Raising a lower bound a few operators at a time: one Ge–Ge σ bond and one Ge–H σ bond of digermane with its H3–Ge1–Ge2–H6 dihedral at 60°

Digermane (Ge₂H₆, SMILES [GeH3][GeH3], with its heavy atoms numbered from the left), with its H3–Ge1–Ge2–H6 dihedral at 60°. Bond lengths in Å: Ge1–Ge2 2.36; Ge2–H6 1.50. We keep 4 electrons in 8 localized RHF/def2-SVP orbitals, and freeze the other 66. Filled in the mean field: 1 = σ(Ge2–H6), 2 = σ(Ge1–Ge2). Empty: 3 = σ*(Ge1–Ge2), 4 = σ*(Ge2–H6), 5 = outer σ(Ge2–H6), 6 = outer σ(Ge1–Ge2–H6), 7 = outer hybrid(Ge2) − p(H6), 8 = outer π(Ge2–H6). Outer orbitals lie beyond the valence shells.

Let a_p and b_p remove an up and a down electron from orbital p, and E_pq = a_p†a_q + b_p†b_q. Then H = Σ h_pq E_pq + ½ Σ (pq|rs) (E_pq E_rs − δ_qr E_ps) is defined by these rounded integrals, with h_pq = h_qp and (pq|rs) = (qp|rs) = (rs|pq). Any others are set to zero. That can drop small repulsion integrals, apart from their mean field, which we add to h. With that and the rounding, this H is only a model of the active space. Energies are in millihartree.
h11 = −1638, h22 = −1544, h33 = −932, h44 = −987, h55 = −671, h66 = −626, h77 = −591, h88 = −441, h12 = −72, h13 = 51, h14 = 12, h15 = 190, h16 = 34, h17 = 45, h23 = 105, h24 = −65, h25 = −32, h26 = 87, h27 = 116, h34 = 59, h35 = −27, h36 = 92, h37 = −42, h45 = 63, h46 = 34, h47 = 41, h56 = 28, h57 = −12, h67 = −56
(11|11) = 570, (11|22) = 260, (11|33) = 254, (11|44) = 481, (11|55) = 471, (11|66) = 360, (11|77) = 361, (11|88) = 502, (22|22) = 481, (22|33) = 370, (22|44) = 279, (22|55) = 232, (22|66) = 317, (22|77) = 310, (22|88) = 275, (33|33) = 327, (33|44) = 265, (33|55) = 227, (33|66) = 276, (33|77) = 279, (33|88) = 259, (44|44) = 453, (44|55) = 399, (44|66) = 338, (44|77) = 343, (44|88) = 437, (55|55) = 425, (55|66) = 309, (55|77) = 305, (55|88) = 413, (66|66) = 313, (66|77) = 303, (66|88) = 338, (77|77) = 328, (77|88) = 335, (88|88) = 497
(14|14) = 113, (15|15) = 92, (16|16) = 45, (17|17) = 37, (18|18) = 84, (23|23) = 69, (24|24) = 16, (26|26) = 40, (27|27) = 30, (34|34) = 15, (36|36) = 17, (37|37) = 18, (45|45) = 27, (46|46) = 33, (47|47) = 23, (48|48) = 32, (56|56) = 24, (58|58) = 18, (67|67) = 32
(11|14) = −90, (11|15) = −123, (11|16) = −34, (11|23) = −53, (11|24) = 33, (11|27) = −35, (11|34) = −20, (11|35) = 23, (11|36) = −40, (11|37) = 36, (11|46) = 70, (11|47) = 23, (11|56) = 34, (11|67) = −80, (22|13) = −25, (22|14) = 39, (22|15) = −34, (22|17) = −22, (22|25) = 32, (22|26) = −87, (22|27) = −45, (22|35) = −28, (22|47) = −35, (22|56) = −36, (22|67) = 26, (33|14) = 32, (33|15) = −30, (33|25) = 16, (33|26) = −46, (33|27) = −27, (33|35) = −18, (33|47) = −21, (33|56) = −26, (44|14) = −71, (44|15) = −83, (44|16) = −32, (44|23) = −54, (44|24) = 20, (44|27) = −25, (44|36) = −30, (44|37) = 21, (44|46) = 50, (44|47) = 16, (44|56) = 17, (44|67) = −56, (55|14) = −77, (55|15) = −83, (55|16) = −21, (55|23) = −41, (55|24) = 24, (55|27) = −26, (55|35) = 22, (55|36) = −29, (55|37) = 24, (55|46) = 50, (55|47) = 18, (55|56) = 32, (55|67) = −59, (66|14) = −26, (66|15) = −53, (66|23) = −27, (66|26) = −29, (66|27) = −28, (66|37) = 17, (66|46) = 29, (66|67) = −27, (77|15) = −57, (77|23) = −43, (77|26) = −23, (77|27) = −30, (77|36) = −18, (77|37) = 15, (77|46) = 19, (77|67) = −27, (88|14) = −84, (88|15) = −86, (88|16) = −30, (88|23) = −45, (88|24) = 19, (88|27) = −23, (88|36) = −29, (88|37) = 23, (88|46) = 54, (88|47) = 17, (88|56) = 23, (88|67) = −60
(13|16) = −16, (13|17) = 15, (14|16) = 25, (14|46) = −31, (14|47) = −19, (14|56) = −32, (14|67) = 29, (15|45) = −23, (15|46) = −25, (15|67) = 21, (16|17) = −29, (16|46) = −16, (18|48) = −30, (24|27) = −16, (26|27) = 16, (27|37) = −15

E₀ is the lowest energy of this finite-basis H for 4 electrons with total spin 0. ⟨H⟩ is linear in the moments γ_pq = ⟨E_pq⟩ and Γ(pq|rs) = ⟨E_pq E_rs⟩ − δ_qr γ_ps, the spin-free one- and two-electron reduced density matrices (RDMs). As H is real, we can take the state to be real, with γ_pq = γ_qp and Γ(pq|rs) = Γ(rs|pq) = Γ(qp|sr). Minimizing ⟨H⟩ over all values of the moments that meet a chosen set of necessary conditions is a semidefinite program, and gives a lower bound (the variational 2-RDM method, or bootstrap).

Our operators are the excitations E_pq, the triplet excitations M_pq = √6 b_p†a_q, the singlet pairs S_pq = b_q a_p + b_p a_q, the triplet pairs T_pq = √6 a_q a_p, the hole pairs S† and T†, and c_p = √2 a_p and c†. The square roots only clear fractions. Averaging a state over all directions of its spin leaves γ and Γ unchanged, so we always do so, for trial states too. Then γ and Γ determine the averages of our operators' products. Normal ordering gives
⟨S_pq†S_rs⟩ = Γ(pr|qs) + Γ(ps|qr)
For holes, add 2δ_pq w_rs + 2δ_rs w_pq − δ_ps w_rq − δ_rq w_ps to each Γ(pq|rs), where w = δ − γ.

The N-representability conditions that we impose are:
- Sum rules, two for the number of electrons and one for the total spin: Σ γ_pp = 4, Σ_r Γ(pq|rr) = 3γ_pq and Σ_r Γ(pr|rq) = 0.
- Box bounds: 0 ≤ γ_pp ≤ 2, 0 ≤ Γ(pp|qq) ≤ 4, and any other γ is within ±1 and Γ within ±2.
- ⟨A†A⟩ ≥ 0 for each single operator A above.
- The square O†O has ⟨O†O⟩ ≥ 0 for every real combination O of the operators in a chosen basis, so that their moment matrix ⟨A†B⟩ is positive semidefinite. It has a block for each type of operator, and the constant 1 counts as type E. Complete blocks give the P (S, T), Q (S†, T†) and G (E, M) conditions.

This H is small enough to diagonalize, so we do that first. To make a trial state, we take the main kets of the exact lowest state, and optimize and round their amplitudes. This trial state, which we don't normalize, gives an upper bound. In its kets, pq creates the singlet pair a_p†b_q† + a_q†b_p†, and pp creates a_p†b_p†.
ψ = 500|11 22⟩ − 44|22 44⟩ − 33|11 33⟩ − 26|22 55⟩ − 17|22 88⟩ − 11|11 66⟩ − 10|22 66⟩ − 8|11 77⟩ − 8|22 77⟩ + 7|22 67⟩ + 6|11 47⟩ − 6|11 67⟩ − 5|11 44⟩ + 5|22 36⟩ − 5|22 37⟩ − 5|22 46⟩ + 3|11 46⟩ − 3|12 44⟩ + 3|22 45⟩ + 3|33 44⟩ − 2|12 33⟩ + 2|22 34⟩ + 2|33 55⟩ − |12 55⟩ − |17 22⟩ + |33 88⟩ + |44 66⟩
Its energy is U ≈ −4300.935, and its correlation energy, counted from its first ket, is 28. The orbitals hold 1.97, 1.99, 0.01, 0.02, 0.01, 0.00, 0.00 and 0.00 electrons. By the gap we mean U minus the lower bound, and by a gain or loss a rise or fall of the lower bound. We also solve with complete blocks beforehand, and use that bound and E₀ to judge our progress and decide when to stop.

We start from 128 operators, and add 2 by a quick search that, after each solve, takes the candidate with the highest estimated gain per operator. That gives this basis:
Complete blocks: M, S, T
Block S†: S22†, S33†
The bound is then −4305.63.

At each step we look for single operators or small groups that would rule out the current minimizer, and shortlist them, mainly by cheap estimates that use ψ. We try each candidate by solving again, and keep the one that raises the bound most per operator. Those that we show or work through are picked afterwards: the winner, and a sample that favours large gains and violations. Choices are made before rounding, and ties or very near ties are broken arbitrarily. Gains, losses and computed bounds follow from the rounded gaps, so a very small gain or loss shows as zero. Moments, matrix entries, weights and other diagnostics are each rounded from unrounded values, so they can disagree in the last digits, or show as zero when small. Numbers are computed in floating point unless they are called proved. Proved bounds are rounded outwards, and the windows between them come from the printed numbers, as do percentages. By the minimizer we mean the optimal moments, taken near their analytic centre if they aren't unique.

The dual solution is a certificate: it writes ⟨H⟩ as the bound plus nonnegative terms, such as weighted squares. A term's slack is its value in ψ, so the slacks add up to the gap and show where the bound, or ψ, falls short. In a tight certificate, an operator's square can therefore have a large weight only if the operator nearly annihilates ψ. A certificate's split into squares isn't unique, so squares that we quote in different places can come from different splits. If a square averages to −v at the minimizer, forcing it up to zero should raise the bound by about kv²/2, where k is its stiffness. A new operator often gains more than that, since it allows other squares too. One extra solve gives the stiffness of every square: 1/k = gᵀ(∇²Φ)⁻¹g, where g is the gradient of that average with respect to the independent moments, and Φ = −μ Σ log det is the interior-point solver's barrier, summed over the blocks and scalar inequalities, at the central path's point with μ = gap/200.

Step 1. The gap is 4.69. We try 31 candidates, and show 7.
Slack in each block or other part of the certificate, leaving out any that rounds to zero: M 2.34, S 1.34, S† 0.67, T 0.34.
(a) The minimizer has Γ(11|11) = 1.947 (1.973 in ψ). For A = S11†, B = S44† and C = S55†,
⟨A†A⟩ = 4 − 4γ11 + 2Γ(11|11) = 0.018
⟨A†B⟩ = 2Γ(14|14) = −0.38, ⟨B†B⟩ = 4 − 4γ44 + 2Γ(44|44) = 3.95
⟨A†C⟩ = 2Γ(15|15) = −0.22, ⟨B†C⟩ = 2Γ(45|45) = 0.02, ⟨C†C⟩ = 4 − 4γ55 + 2Γ(55|55) = 3.99
So O = A + 0.1B + 0.05C has ⟨O†O⟩ = −0.030, against 0.013 in ψ.
Adding S11†, S44† and S55† would give the enlarged matrix the lowest eigenvalue −0.032, whose eigenvector's square has stiffness 2100, which suggests a gain of 1.1. They gain 0.98, and separately they gain 0.00, 0.17 and 0.01.
(b) The minimizer has Γ(22|22) = 1.95 (1.99 in ψ). For A = S22†, B = S33† and C = S66†,
⟨A†A⟩ = 4 − 4γ22 + 2Γ(22|22) = 0.0233
⟨A†B⟩ = 2Γ(23|23) = −0.304, ⟨B†B⟩ = 4 − 4γ33 + 2Γ(33|33) = 3.96
⟨A†C⟩ = 2Γ(26|26) = −0.16, ⟨B†C⟩ = 2Γ(36|36) = 0.01, ⟨C†C⟩ = 4 − 4γ66 + 2Γ(66|66) = 3.98
So O = A + 0.08B + 0.04C has ⟨O†O⟩ = −0.0064, against 0.0062 in ψ.
Adding S66† would give eigenvalue −0.0064 and stiffness 20000, so we expect 0.41. It gains 0.51.
(c) The minimizer has Γ(11|11) = 1.947 (1.973 in ψ). For A = S11† and B = S44†,
⟨A†A⟩ = 4 − 4γ11 + 2Γ(11|11) = 0.018
⟨A†B⟩ = 2Γ(14|14) = −0.38, ⟨B†B⟩ = 4 − 4γ44 + 2Γ(44|44) = 3.95
So O = A + 0.1B has ⟨O†O⟩ = −0.019, against 0.023 in ψ.
Adding S11† and S44† would give eigenvalue −0.023 and stiffness 1800, so we expect 0.48. They gain 0.45, and separately they gain 0.00 and 0.17.
Gains from other candidates: S11†, S14† and S44† → 0.55; S27† → 0.04; S46† → 0.06; S47† → 0.35.
We keep S66†. The new certificate has S66† in the square of S22† + 0.08 S33† + 0.03 S66†, with weight 112, and its cross terms with S66† supply 13 of the coefficient 40 of Γ(26|26) in ⟨H⟩.

Step 2. The gap is 4.18. We try 31 candidates, and show 6.
The off-diagonal moments that lower the minimizer's energy most, relative to ψ, are Γ(14|14) = −0.187 (−0.174 in ψ; coefficient 113 in ⟨H⟩, counting every term with this moment), Γ(11|15) = 0.006 (0.000 in ψ; coefficient −246 in ⟨H⟩), Γ(22|26) = 0.008 (0.000 in ψ; coefficient −174 in ⟨H⟩) and Γ(23|23) = −0.151 (−0.131 in ψ; coefficient 69 in ⟨H⟩).
The minimizer has Γ(22|22) = 1.955 (1.988 in ψ). For A = S22†, B = S25†, C = S33† and D = S66†,
⟨A†A⟩ = 4 − 4γ22 + 2Γ(22|22) = 0.02634
⟨A†B⟩ = −2γ25 + 2Γ(22|25) = −0.0049, ⟨B†B⟩ = 2 − γ22 − γ55 + Γ(22|55) + Γ(25|52) = 0.027
⟨A†C⟩ = 2Γ(23|23) = −0.3017, ⟨B†C⟩ = 2Γ(23|53) = 0.000, ⟨C†C⟩ = 4 − 4γ33 + 2Γ(33|33) = 3.956
⟨A†D⟩ = 2Γ(26|26) = −0.116, ⟨B†D⟩ = 2Γ(26|56) = 0.000, ⟨C†D⟩ = 2Γ(36|36) = 0.01, ⟨D†D⟩ = 4 − 4γ66 + 2Γ(66|66) = 3.98
So O = A + 0.2B + 0.08C + 0.03D has ⟨O†O⟩ = −0.00082, against 0.0056 in ψ.
Adding S25† would give eigenvalue −0.00085 and stiffness 43000, so we expect 0.02. It gains 0.05.
Other candidates:
add | lowest eigenvector of the enlarged matrix | eigenvalue −v | eigenvector's square in ψ | k | kv²/2 | gain
S11† | S22† + 0.2 S11† + 0.07 S33† + 0.03 S66† | −0.00088 | 0.0078 | 15000 | 0.01 | 0.01
S11†, S44†, S55† | 0.9 S11† + 0.4 S22† + 0.1 S44† + 0.05 S55† + … | −0.035 | 0.010 | 1800 | 1.1 | 0.99
S23† | 0.8 S22† + 0.6 S23† + 0.06 S33† + … | −0.010 | 0.0043 | 3600 | 0.18 | 0.32
S44† | S22† + 0.08 S33† + 0.03 S66† + 0.03 S44† | −0.0031 | 0.0055 | 23000 | 0.11 | 0.20
S47† | S22† + 0.08 S33† − 0.05 S47† + 0.03 S66† | −0.0051 | 0.0050 | 18000 | 0.23 | 0.39
We keep S47†. The new certificate has S47† in the square of S22† + 0.08 S33† − 0.03 S47† + 0.03 S66†, with weight 118, and its cross terms with S47† supply −15 of the coefficient −32 of Γ(24|27) in ⟨H⟩.

Step 3. The gap is 3.79. We try 30 candidates, and show 8.
Terms with most slack, taking at most one from each block: the square of M44 − 0.81 M21 + 0.59 M77 − 0.56 M27 + … with weight 28 has 0.8; the square of S77 + 0.97 S44 + 0.83 S66 + 0.73 S67 + … with weight 38 has 0.6; the square of S22† + 0.08 S33† − 0.03 S47† + 0.03 S66† with weight 118 has 0.43.
(a) The minimizer has Γ(22|22) = 1.957 (1.988 in ψ) and γ23 = 0.008 (0.000 in ψ; coefficient 210 in ⟨H⟩). For A = S22†, B = S23† and C = S33†,
⟨A†A⟩ = 4 − 4γ22 + 2Γ(22|22) = 0.028
⟨A†B⟩ = −2γ23 + 2Γ(22|23) = −0.0149, ⟨B†B⟩ = 2 − γ22 − γ33 + Γ(22|33) + Γ(23|32) = 0.011
⟨A†C⟩ = 2Γ(23|23) = −0.301, ⟨B†C⟩ = −2γ23 + 2Γ(23|33) = −0.016, ⟨C†C⟩ = 4 − 4γ33 + 2Γ(33|33) = 3.95
So O = A + 0.9B + 0.1C has ⟨O†O⟩ = −0.013, against 0.013 in ψ.
Adding S23† would give eigenvalue −0.012 and stiffness 3500, so we expect 0.25. It gains 0.34.
(b) The minimizer has Γ(11|11) = 1.948 (1.973 in ψ). For A = S11† and B = S44†,
⟨A†A⟩ = 4 − 4γ11 + 2Γ(11|11) = 0.020
⟨A†B⟩ = 2Γ(14|14) = −0.37, ⟨B†B⟩ = 4 − 4γ44 + 2Γ(44|44) = 3.96
So O = A + 0.1B has ⟨O†O⟩ = −0.014, against 0.023 in ψ.
Adding S11† and S44† would give eigenvalue −0.027 and stiffness 1500, so we expect 0.55. They gain 0.51, and separately they gain 0.01 and 0.24.
(c) The minimizer has Γ(11|11) = 1.948 (1.973 in ψ). For A = S11†, B = S44† and C = S55†,
⟨A†A⟩ = 4 − 4γ11 + 2Γ(11|11) = 0.020
⟨A†B⟩ = 2Γ(14|14) = −0.37, ⟨B†B⟩ = 4 − 4γ44 + 2Γ(44|44) = 3.96
⟨A†C⟩ = 2Γ(15|15) = −0.22, ⟨B†C⟩ = 2Γ(45|45) = 0.02, ⟨C†C⟩ = 4 − 4γ55 + 2Γ(55|55) = 3.99
So O = A + 0.1B + 0.05C has ⟨O†O⟩ = −0.026, against 0.013 in ψ.
Adding S11†, S44† and S55† would give eigenvalue −0.034 and stiffness 1700, so we expect 1.0. They gain 0.92, and separately they gain 0.01, 0.24 and 0.01.
Gains from other candidates: S11† → 0.01; S13† → 0.02; S25† → 0.05; S26† → 0.13; S67† → 0.31.
We keep S23†, which puts a singlet pair into σ(Ge1–Ge2) and σ*(Ge1–Ge2). Since S23† puts an electron into the nearly full σ(Ge1–Ge2), it nearly annihilates ψ, and its square averages to only 0.0030 there. The new certificate has S23† in the square of S22† + 0.16 S23† + 0.08 S33† − 0.03 S47† + …, with weight 122.

Step 4. The gap is 3.45. We try 29 candidates, and show 9.
(a) The minimizer has Γ(11|11) = 1.952 (1.973 in ψ). For A = S11†, B = S44† and C = S55†,
⟨A†A⟩ = 4 − 4γ11 + 2Γ(11|11) = 0.022
⟨A†B⟩ = 2Γ(14|14) = −0.36, ⟨B†B⟩ = 4 − 4γ44 + 2Γ(44|44) = 3.96
⟨A†C⟩ = 2Γ(15|15) = −0.22, ⟨B†C⟩ = 2Γ(45|45) = 0.02, ⟨C†C⟩ = 4 − 4γ55 + 2Γ(55|55) = 3.99
So O = A + 0.1B + 0.05C has ⟨O†O⟩ = −0.022, against 0.013 in ψ.
Adding S11†, S44† and S55† would give eigenvalue −0.031 and stiffness 1500, so we expect 0.72. They gain 0.68, and separately they gain 0.00, 0.28 and 0.02.
(b) The minimizer has Γ(22|22) = 1.960 (1.988 in ψ). For A = S22†, B = S33†, C = S67† and D = S66†,
⟨A†A⟩ = 4 − 4γ22 + 2Γ(22|22) = 0.0278
⟨A†B⟩ = 2Γ(23|23) = −0.2975, ⟨B†B⟩ = 4 − 4γ33 + 2Γ(33|33) = 3.96
⟨A†C⟩ = 2Γ(26|27) = −0.090, ⟨B†C⟩ = 2Γ(36|37) = 0.01, ⟨C†C⟩ = 2 − γ66 − γ77 + Γ(66|77) + Γ(67|76) = 1.99
⟨A†D⟩ = 2Γ(26|26) = −0.111, ⟨B†D⟩ = 2Γ(36|36) = 0.01, ⟨C†D⟩ = −2γ67 + 2Γ(66|67) = 0.00, ⟨D†D⟩ = 4 − 4γ66 + 2Γ(66|66) = 3.98
So O = A + 0.07B + 0.04C + 0.03D has ⟨O†O⟩ = −0.0014, against 0.0038 in ψ.
Adding S67† would give eigenvalue −0.0039 and stiffness 27000, so we expect 0.21. It gains 0.34.
Gains from other candidates: S11† → 0.00; S11† and S44† → 0.39; S25† → 0.09; S26† → 0.24; S26†, S67† and S77† → 0.81; S44† → 0.28; S77† → 0.27.
We keep S67†.

Step 5. The gap is 3.11. We try 29 candidates, and show 9.
Off the diagonal, the energy is lowered most by Γ(11|15) = 0.006 (0.000 in ψ; coefficient −246 in ⟨H⟩), Γ(14|22) = −0.016 (0.000 in ψ; coefficient 78 in ⟨H⟩), Γ(23|23) = −0.148 (−0.131 in ψ; coefficient 69 in ⟨H⟩) and Γ(22|26) = 0.007 (0.000 in ψ; coefficient −174 in ⟨H⟩).
add | eigenvector | −v | in ψ | k | kv²/2 | gain
S11†, S44† | 0.8 S11† + 0.6 S22† + 0.09 S44† + 0.04 S33† + … | −0.020 | 0.015 | 1100 | 0.22 | 0.36
S11†, S44†, S55† | 0.9 S11† + 0.3 S22† + 0.09 S44† + 0.05 S55† + … | −0.028 | 0.0091 | 1400 | 0.55 | 0.66
S15† | S22† − 0.2 S15† + 0.1 S23† + 0.07 S33† + … | −0.00070 | 0.0030 | 21000 | 0.01 | 0.01
S25† | S22† + 0.2 S25† + 0.1 S23† + 0.07 S33† + … | −0.0015 | 0.0030 | 28000 | 0.03 | 0.09
S26† | 0.9 S22† − 0.3 S26† + 0.1 S23† + 0.07 S33† + … | −0.0032 | 0.0034 | 19000 | 0.10 | 0.22
S26†, S77† | 0.9 S22† − 0.3 S26† + 0.1 S23† + 0.07 S33† + … | −0.0061 | 0.0029 | 14000 | 0.26 | 0.47
S44† | S22† + 0.1 S23† + 0.07 S33† + 0.03 S44† + … | −0.0035 | 0.0037 | 24000 | 0.15 | 0.26
S44†, S77† | S22† + 0.1 S23† + 0.07 S33† − 0.03 S47† + … | −0.0067 | 0.0034 | 15000 | 0.34 | 0.56
S77† | S22† + 0.1 S23† + 0.07 S33† + 0.03 S77† + … | −0.0032 | 0.0022 | 33000 | 0.17 | 0.27
We keep S44† and S77†.

Step 6. The gap is 2.554. We try 25 candidates, and show 5.
add | eigenvector | −v | in ψ | k | kv²/2 | gain
S11† | 0.9 S11† + 0.4 S22† + 0.09 S44† + 0.04 S66† + … | −0.017 | 0.015 | 1200 | 0.17 | 0.126
S11†, S55† | S11† + 0.2 S22† + 0.09 S44† + 0.05 S55† + … | −0.027 | 0.0079 | 1600 | 0.58 | 0.456
S11†, S55†, S88† | S11† + 0.2 S22† + 0.09 S44† + 0.05 S55† + … | −0.031 | 0.0039 | 1700 | 0.82 | 0.692
S15† | S22† − 0.2 S15† + 0.1 S23† + 0.07 S33† + … | −0.00071 | 0.0020 | 18000 | 0.005 | 0.013
S26† | 0.9 S22† − 0.3 S26† + 0.2 S23† + 0.07 S33† + … | −0.0027 | 0.0023 | 24000 | 0.087 | 0.203
We keep S11†, S55† and S88†. The new certificate has S88† in the square of S11† + 0.09 S44† + 0.05 S55† + 0.03 S88† + …, with weight 62.

Step 7. The gap is 1.862. We try 22 candidates, and show 7.
Slack by part: M 0.73, S 0.42, S† 0.38, T 0.33.
Off the diagonal, the energy is lowered most by Γ(11|15) = 0.006 (0.000 in ψ; coefficient −246 in ⟨H⟩), Γ(22|26) = 0.006 (0.000 in ψ; coefficient −174 in ⟨H⟩) and Γ(14|22) = −0.012 (0.000 in ψ; coefficient 78 in ⟨H⟩).
add | eigenvector | −v | in ψ | k | kv²/2 | gain
S12†, S36†, S46† | S11† + 0.2 S12† − 0.1 S22† + 0.08 S44† + … | −0.0038 | 0.0023 | 17000 | 0.12 | 0.230
S13† | 0.9 S22† + 0.4 S11† + 0.2 S23† + 0.08 S13† + … | −0.00015 | 0.0013 | 80000 | 0.001 | 0.003
S15† | S22† − 0.2 S15† + 0.1 S11† + 0.09 S23† + … | −0.0015 | 0.0021 | 5400 | 0.006 | 0.021
S16† | S22† + 0.2 S16† − 0.1 S11† + 0.1 S23† + … | −0.00081 | 0.0018 | 26000 | 0.009 | 0.025
S36† | S11† + 0.2 S22† + 0.09 S44† − 0.03 S36† + … | −0.0021 | 0.0031 | 35000 | 0.077 | 0.100
S36†, S37†, S46† | S11† − 0.09 S22† + 0.09 S44† + 0.05 S55† + … | −0.0041 | 0.0018 | 32000 | 0.27 | 0.315
S46† | 0.9 S11† − 0.4 S22† + 0.07 S44† + 0.03 S46† + … | −0.0014 | 0.0025 | 77000 | 0.075 | 0.088
We keep S36†, S37† and S46†.

Step 8. The gap is 1.547. We try 18 candidates, and show 6.
add | eigenvector | −v | in ψ | k | kv²/2 | gain
S12† | 0.8 S11† − 0.4 S22† + 0.3 S12† − 0.1 S23† + … | −0.0010 | 0.0011 | 20000 | 0.010 | 0.030
S14†, S15†, S16† | 0.9 S22† − 0.2 S15† + 0.2 S14† + 0.2 S16† + … | −0.0028 | 0.0025 | 2700 | 0.011 | 0.050
S15† | S22† − 0.2 S15† + 0.07 S23† + 0.07 S33† + … | −0.0014 | 0.0018 | 6200 | 0.006 | 0.018
S16† | S22† + 0.2 S16† − 0.1 S11† + 0.08 S23† + … | −0.00074 | 0.0013 | 31000 | 0.008 | 0.024
S24† | 0.9 S22† − 0.3 S11† − 0.1 S24† + 0.09 S23† + … | −0.00021 | 0.00085 | 150000 | 0.003 | 0.014
S45† | S11† + 0.09 S44† + 0.05 S55† − 0.019 S45† + … | −0.00068 | 0.0013 | 160000 | 0.037 | 0.055
We keep S45†, which puts a singlet pair into σ*(Ge2–H6) and outer σ(Ge2–H6).

Step 9. The gap is 1.492. We try 19 candidates, and show 7.
add | eigenvector | −v | in ψ | k | kv²/2 | gain
S12† | 0.8 S11† − 0.5 S22† + 0.3 S12† − 0.09 S23† + … | −0.0010 | 0.00086 | 20000 | 0.010 | 0.030
S14†, S15† | 0.9 S22† + 0.2 S14† − 0.2 S15† − 0.1 S11† + … | −0.0020 | 0.0021 | 2800 | 0.006 | 0.031
S14†, S16† | 0.9 S22† − 0.2 S11† + 0.2 S14† + 0.2 S16† + … | −0.0016 | 0.0017 | 4400 | 0.006 | 0.041
S15† | S22† − 0.2 S15† + 0.07 S23† + 0.07 S33† + … | −0.0013 | 0.0017 | 6700 | 0.006 | 0.017
S16† | S22† + 0.2 S16† − 0.1 S11† + 0.08 S23† + … | −0.00073 | 0.0013 | 32000 | 0.009 | 0.024
S25† | 0.9 S22† + 0.5 S11† + 0.1 S25† + 0.08 S23† + … | −0.00030 | 0.0012 | 160000 | 0.007 | 0.025
S34† | S11† − 0.2 S22† + 0.08 S44† − 0.013 S34† + … | −0.00034 | 0.0010 | 160000 | 0.009 | 0.022
We keep S12†, which puts a singlet pair into σ(Ge2–H6) and σ(Ge1–Ge2). Since S12† puts an electron into the nearly full σ(Ge1–Ge2), it nearly annihilates ψ, and its square averages to only 0.0003 there. The new certificate has S12† in the square of S11† − 0.35 S22† + 0.09 S12† + 0.08 S44† + …, with weight 108, and its cross terms with S12† supply −25 of the coefficient −144 of γ12 in ⟨H⟩.

Step 10. The gap is 1.462. We try 18 candidates, and show 4.
Terms with most slack: the square of M11 + 0.63 M21 + 0.63 M27 + 0.51 M33 + … with weight 22 has 0.28; the square of S11† + 0.6 S22† + 0.1 S44† + 0.07 S12† + … with weight 92 has 0.15.
Gains from some candidates: S14† and S15† → 0.030; S14† and S16† → 0.044; S16† → 0.021; S24† → 0.024.
A larger group can help where its members can't. So when progress is slow, we may also add many of a block's operators at once, and repeatedly drop those that the certificate needs least. Of the groups along the way that are small enough for one step (never over 14) and keep over 15% of the gain that the pruning starts with, we take the one that gains most per operator. Blocks that are hardly violated or lack fewer than four operators are left out. A dash means that the operators added gain too little to be worth pruning, or that pruning left no such group. In block E the pruning starts from only 64 of the missing operators.
block | lowest eigenvalue if complete | missing operators | gain from all | group left by pruning | its gain | per operator
E | −0.0046 | 65 | 0.457 | – | – | –
S† | −0.0032 | 20 | 0.117 | S24†, S25†, S26† | 0.067 | 0.022
We keep S24†, which puts a singlet pair into σ(Ge1–Ge2) and σ*(Ge2–H6).

Step 11. The gap is 1.438. We try 15 candidates, and show 6.
add | eigenvector | −v | in ψ | k | kv²/2 | gain
S14†, S15†, S16† | 0.9 S22† + 0.2 S14† − 0.2 S15† + 0.2 S16† + … | −0.0025 | 0.0024 | 2500 | 0.008 | 0.041
S14†, S16† | 0.9 S22† − 0.3 S11† + 0.2 S14† + 0.2 S16† + … | −0.0014 | 0.0017 | 5100 | 0.005 | 0.036
S15†, S16† | S22† − 0.2 S15† + 0.2 S16† + 0.07 S33† + … | −0.0019 | 0.0022 | 4900 | 0.009 | 0.031
S16† | 0.9 S22† − 0.2 S11† + 0.2 S16† + 0.07 S23† + … | −0.00076 | 0.0013 | 29000 | 0.008 | 0.026
S26† | 0.8 S11† − 0.4 S22† + 0.2 S26† + 0.1 S12† + … | −0.00051 | 0.0014 | 48000 | 0.006 | 0.024
S34† | S11† − 0.2 S22† + 0.09 S12† − 0.012 S34† + … | −0.00029 | 0.0010 | 180000 | 0.008 | 0.020
We keep S16†.

Step 12. The gap is 1.412. We try 12 candidates, and show 4.
Gains from some candidates: S14† → 0.010; S14† and S15† → 0.015; S26† → 0.014; S34† → 0.019.
We again add many operators at once and prune them. In block E the pruning starts from only 64 of the missing operators.
block | lowest eigenvalue if complete | missing operators | gain from all | group left by pruning | its gain | per operator
E | −0.0050 | 65 | 0.423 | – | – | –
S† | −0.0018 | 18 | 0.067 | S25†, S34† | 0.036 | 0.018
We keep S34†, which puts a singlet pair into σ*(Ge1–Ge2) and σ*(Ge2–H6).

With 17 operators added, the bound is −4302.328 and the gap is 1.393. We stop here, after trying two more steps and undoing them, because they gain little per operator. The first one's best candidate, S25†, would gain only 0.017. Adding many operators at once and pruning them gives no better small group.

To judge what completing one block would gain, we can add up kv²/2 over the negative eigenvectors that it would have at the last minimizer:
block | lowest eigenvalue | Σ kv²/2 | gain
E | −0.0041 | 0.039 | 0.415
S† | −0.0018 | 0.008 | 0.048
T† | 0.010 | 0 | 0.000
Completing every block, which gives all of P, Q and G, would leave a gap of 0.960. Adding the T1 and T2 conditions as well, ⟨O†O + OO†⟩ ≥ 0 for every cubic O, would leave 0.248.

To see which of the first 11 choices still matter, we take each out of the final basis in turn:
operators | gain when added | loss if removed now
S66† | 0.51 | 0.749
S47† | 0.39 | 0.307
S23† | 0.34 | 0.008
S67† | 0.34 | 0.492
S44†, S77† | 0.56 | 1.61
S11†, S55†, S88† | 0.692 | 1.091
S36†, S37†, S46† | 0.315 | 0.368
S45† | 0.055 | 0.057
S12† | 0.030 | 0.035
S24† | 0.024 | 0.028
S16† | 0.026 | 0.025

The sum-of-squares certificate for the conditions that we chose, rounded to rational numbers and verified in exact arithmetic, proves E₀ ≥ −4302.328. These are some of its main squares:
weight | operator | slack
356 | S88 + 0.05 S44 + 0.04 S11 + 0.03 S45 + … | 0.01
315 | M11 + 0.77 M33 + 0.76 M22 + 0.73 M66 + … | 0.04
224 | S67 − 0.41 S46 + 0.28 S47 + 0.2 S36 + … | 0.01
151 | S22† + 0.07 S23† + 0.07 S33† − 0.06 S24† + … | 0.12
123 | S11† + 0.09 S12† + 0.09 S44† + 0.07 S24† + … | 0.14
79 | M15 − 0.32 M44 + 0.28 M45 + 0.18 M54 + … | 0.03
To see why S88 and S11 go together, note that S88|22 88⟩ = S11|11 22⟩. These kets have amplitudes −17 and 500 in ψ, so they cancel in S88 + 0.034 S11. Its square averages to 0.000007 in ψ, against 0.0046 for S88 alone.
Note that S22†|11 33⟩ = S33†|11 22⟩. These kets have amplitudes −33 and 500 in ψ, so they cancel in S22† + 0.066 S33†. Its square averages to 0.0059 in ψ, against 0.023 for S22† alone.
Note that S11†|22 44⟩ = S44†|11 22⟩. These kets have amplitudes −44 and 500 in ψ, so they cancel in S11† + 0.088 S44†. Its square averages to 0.022 in ψ, against 0.053 for S11† alone.

With the trial state, we have proved −4302.328 ≤ E₀ ≤ −4300.934, a window of 1.394, or 5.0% of ψ's correlation energy. Our earlier diagonalization gave E₀ ≈ −4301.180, so the lower bound is off by 1.148 and the upper by 0.246.